When does the finite-range well −ln(r)/r first bind in the s wave? Pointwise and averaged bounds

Take H = −∇² − g v(r) (ħ = 1, mass ½) in the continuum in three dimensions, with v(r) = −ln(r)/r for r < 1 and v = 0 beyond. Bound states with ℓ = 0 appear at g = g₁, g₂, …. Write the radial function at zero energy as f, and bound g₁ by iterating from f₀ = 1 − r/2. Compare the start 1 − r²/3, and the case of ℓ = 1.

Bounds are rounded outwards (lower ones down, upper ones up), and Temple's parameter ρ is rounded down. Errors and gaps come from the printed numbers.

Let h = Gf be the bounded solution of −h″ − 2h′/r = v f on r ≤ 1 with h′(1) = −h(1), which joins on to the radial function 1/r outside. G has a positive kernel and eigenvalues 1/gⱼ, so g₁ lies between the extremes of f/Gf for any positive f (Collatz–Wielandt). Put fₙ₊₁ = Gfₙ.

v f₀ = −ln(r)/r + ln(r)/2
f₁ = 7/8 − 3r/4 + r ln(r)/2 + 5r²/72 − r² ln(r)/12
f₀/f₁ has its minimum 1/(7/8) = 8/7 ≈ 1.1429 at r = 0, and has its maximum (1/2)/(7/36) = 18/7 ≈ 2.5714 at r = 1.
v f₁ = −7 ln(r)/(8r) + 3 ln(r)/4 − ln²(r)/2 − 5r ln(r)/72 + r ln²(r)/12
f₂ = 83/144 − 21r/32 + 7r ln(r)/16 + 83r²/432 − 19r² ln(r)/72 + r² ln²(r)/12 − r³/144 + r³ ln(r)/72 − r³ ln²(r)/144
f₁/f₂ has its minimum (7/8)/(83/144) = 126/83 ≈ 1.5181 at r = 0, and has its maximum (7/36)/(91/864) = 24/13 ≈ 1.8462 at r = 1.
v f₂ = −83 ln(r)/(144r) + 21 ln(r)/32 − 7 ln²(r)/16 − 83r ln(r)/432 + 19r ln²(r)/72 − r ln³(r)/12 + r² ln(r)/144 − r² ln²(r)/72 + r² ln³(r)/144
f₃ = 57893/165888 − 83r/192 + 83r ln(r)/288 + 581r²/3456 − 133r² ln(r)/576 + 7r² ln²(r)/96 − 1031r³/41472 + 181r³ ln(r)/3456 − 59r³ ln²(r)/1728 + r³ ln³(r)/144 + 5347r⁴/11520000 − 743r⁴ ln(r)/576000 + 67r⁴ ln²(r)/57600 − r⁴ ln³(r)/2880
f₂/f₃ has its minimum (83/144)/(57893/165888) = 95616/57893 ≈ 1.6516 at r = 0, and has its maximum (91/864)/(173993/2880000) = 910000/521979 ≈ 1.7434 at r = 1. Then f₄ is found in the same way, but not written out.

G is symmetric, so aᵢ₊ⱼ = ∫₀¹ r² v fᵢ fⱼ dr depends only on i + j, and each aₖ/aₖ₊₁ is a Rayleigh quotient above g₁.
a₀ = 1/4 − 1/9 + 1/64 = 89/576 ≈ 0.1545139
a₁ = 7/32 − 19/144 − 1/27 + 1/36 + 1/96 − 1/720 − 1/1500 = 4639/54000 ≈ 0.08590741, a₀/a₁ = 33375/18556 ≈ 1.798610
a₂ = 3853747/77760000 ≈ 0.04955950, a₁/a₂ = 6680160/3853747 ≈ 1.733419
a₃ ≈ 0.028848287, a₂/a₃ ≈ 1.717936
a₄ ≈ 0.016831655, a₃/a₄ ≈ 1.713931

Temple's inequality needs a number ρ ≤ g₂. Here Tr G = ∫₀¹ r v dr = 1, so g₁ ≤ a₁/a₂ ≤ 1.734 gives g₂ ≥ 1/(1 − 1/1.734) ≥ 2.36. With ρ = 2.36, g₁ ≥ (ρaₖ₊₁ − aₖ)/(ρaₖ₊₂ − aₖ₊₁) if the numerator is positive, and k = 0 gives about 0.0482276/0.0310530. The row for fₙ gives the extremes of fₙ₋₁/fₙ, and then Temple's lower and Rayleigh's upper bound from the unrounded moments up to a₂ₙ, each pair with its relative gap.

iterate | least ratio | greatest | gap/g₁ | Temple | Rayleigh | gap/g₁
f₁ | 1.14 | 2.58 | 84% | 1.55 | 1.734 | 11%
f₂ | 1.51 | 1.85 | 20% | 1.7033 | 1.7140 | 0.62%
f₃ | 1.651 | 1.744 | 5.4% | 1.71180 | 1.71257 | 0.045%
f₄ | 1.694 | 1.7204 | 1.5% | 1.712410 | 1.7124683 | 0.0034%

A validated node count gives 1.71246010 < g₁ < 1.71246011, and g₂ ≈ 6.247. Measured from the middle of that interval, the last step divided the least ratio's error by 3.3 and Rayleigh's by 13. Knowing g₂ ≥ 6.24 would raise Temple's bound at f₂ to 1.712413, and cut its error from 0.53% to 0.0028%.

Starting instead from f₀ = 1 − r²/3:
v f₀ = −ln(r)/r + r ln(r)/3
f₁ = 26/27 − 3r/4 + r ln(r)/2 + 7r³/432 − r³ ln(r)/36
f₀/f₁ has its minimum 1/(26/27) = 27/26 ≈ 1.0385 at r = 0, and has its maximum (2/3)/(11/48) = 32/11 ≈ 2.9091 at r = 1.
v f₁ = −26 ln(r)/(27r) + 3 ln(r)/4 − ln²(r)/2 − 7r² ln(r)/432 + r² ln²(r)/36
f₂ = 167/256 − 13r/18 + 13r ln(r)/27 + 83r²/432 − 19r² ln(r)/72 + r² ln²(r)/12 − 227r⁴/288000 + 89r⁴ ln(r)/43200 − r⁴ ln²(r)/720
f₁/f₂ has its minimum (26/27)/(167/256) = 6656/4509 ≈ 1.4762 at r = 0, and has its maximum (11/48)/(6559/54000) = 12375/6559 ≈ 1.8867 at r = 1.
a₀ = 1/4 − 1/24 + 1/324 = 137/648 ≈ 0.2114198
a₁ = 13/54 − 1/12 − 1/27 − 13/648 + 23/2160 + 7/2250 − 1/9072 − 1/18522 = 527431/4630500 ≈ 0.1139037, a₀/a₁ = 5873875/3164586 ≈ 1.856127
a₂ ≈ 0.06522653, a₁/a₂ ≈ 1.746278
So a₁/a₂ gives g₁ ≤ 1.747, an error of 2.0% instead of 1.3%, and f₁/f₂ lies between 1.47 and 1.89, a gap of 25% instead of 20%.

For ℓ = 1, the radial function is r f, −h″ − 4h′/r = v f with h′(1) = −3h(1), and aᵢ₊ⱼ = ∫₀¹ r⁴ v fᵢ fⱼ dr. From f₀ = 1 − 3r/4:
v f₀ = −ln(r)/r + 3 ln(r)/4
f₁ = 13/48 − 5r/16 + r ln(r)/4 + 21r²/400 − 3r² ln(r)/40
f₀/f₁ has its minimum 1/(13/48) = 48/13 ≈ 3.6923 at r = 0, and has its maximum (1/4)/(13/1200) = 300/13 ≈ 23.077 at r = 1.
v f₁ = −13 ln(r)/(48r) + 5 ln(r)/16 − ln²(r)/4 − 21r ln(r)/400 + 3r ln²(r)/40
f₂ = 2039/43200 − 65r/768 + 13r ln(r)/192 + 331r²/8000 − 53r² ln(r)/800 + r² ln²(r)/40 − 133r³/43200 + 17r³ ln(r)/2400 − r³ ln²(r)/240
f₁/f₂ has its minimum (13/48)/(2039/43200) = 11700/2039 ≈ 5.7381 at r = 0, and has its maximum (13/1200)/(743/864000) = 9360/743 ≈ 12.598 at r = 1.
a₀ = 1/16 − 3/50 + 1/64 = 29/1600 = 0.018125
a₁ = 13/768 − 33/1600 − 1/250 + 51/6400 + 7/2880 − 9/11200 − 9/27440 = 77537/49392000 ≈ 0.001569829, a₀/a₁ = 895230/77537 ≈ 11.54584
a₂ ≈ 0.00015412031, a₁/a₂ ≈ 10.18574
a₃ ≈ 0.000015951020, a₂/a₃ ≈ 9.662097
a₄ ≈ 1.6914255×10⁻⁶, a₃/a₄ ≈ 9.430519
Tr G³ = 41/27000 ≈ 0.0015185 and g₁ ≤ a₁/a₂ ≤ 10.186 allow ρ = 12. Temple's quotient at f₂ is about 0.0000372919/(4.34609×10⁻⁶), so the moments give 8.58 ≤ g₁ ≤ 9.44, while f₁/f₂ lies between 5.73 and 12.60. These gaps are 9.3% and 75% of the node count's g₁ ≈ 9.211.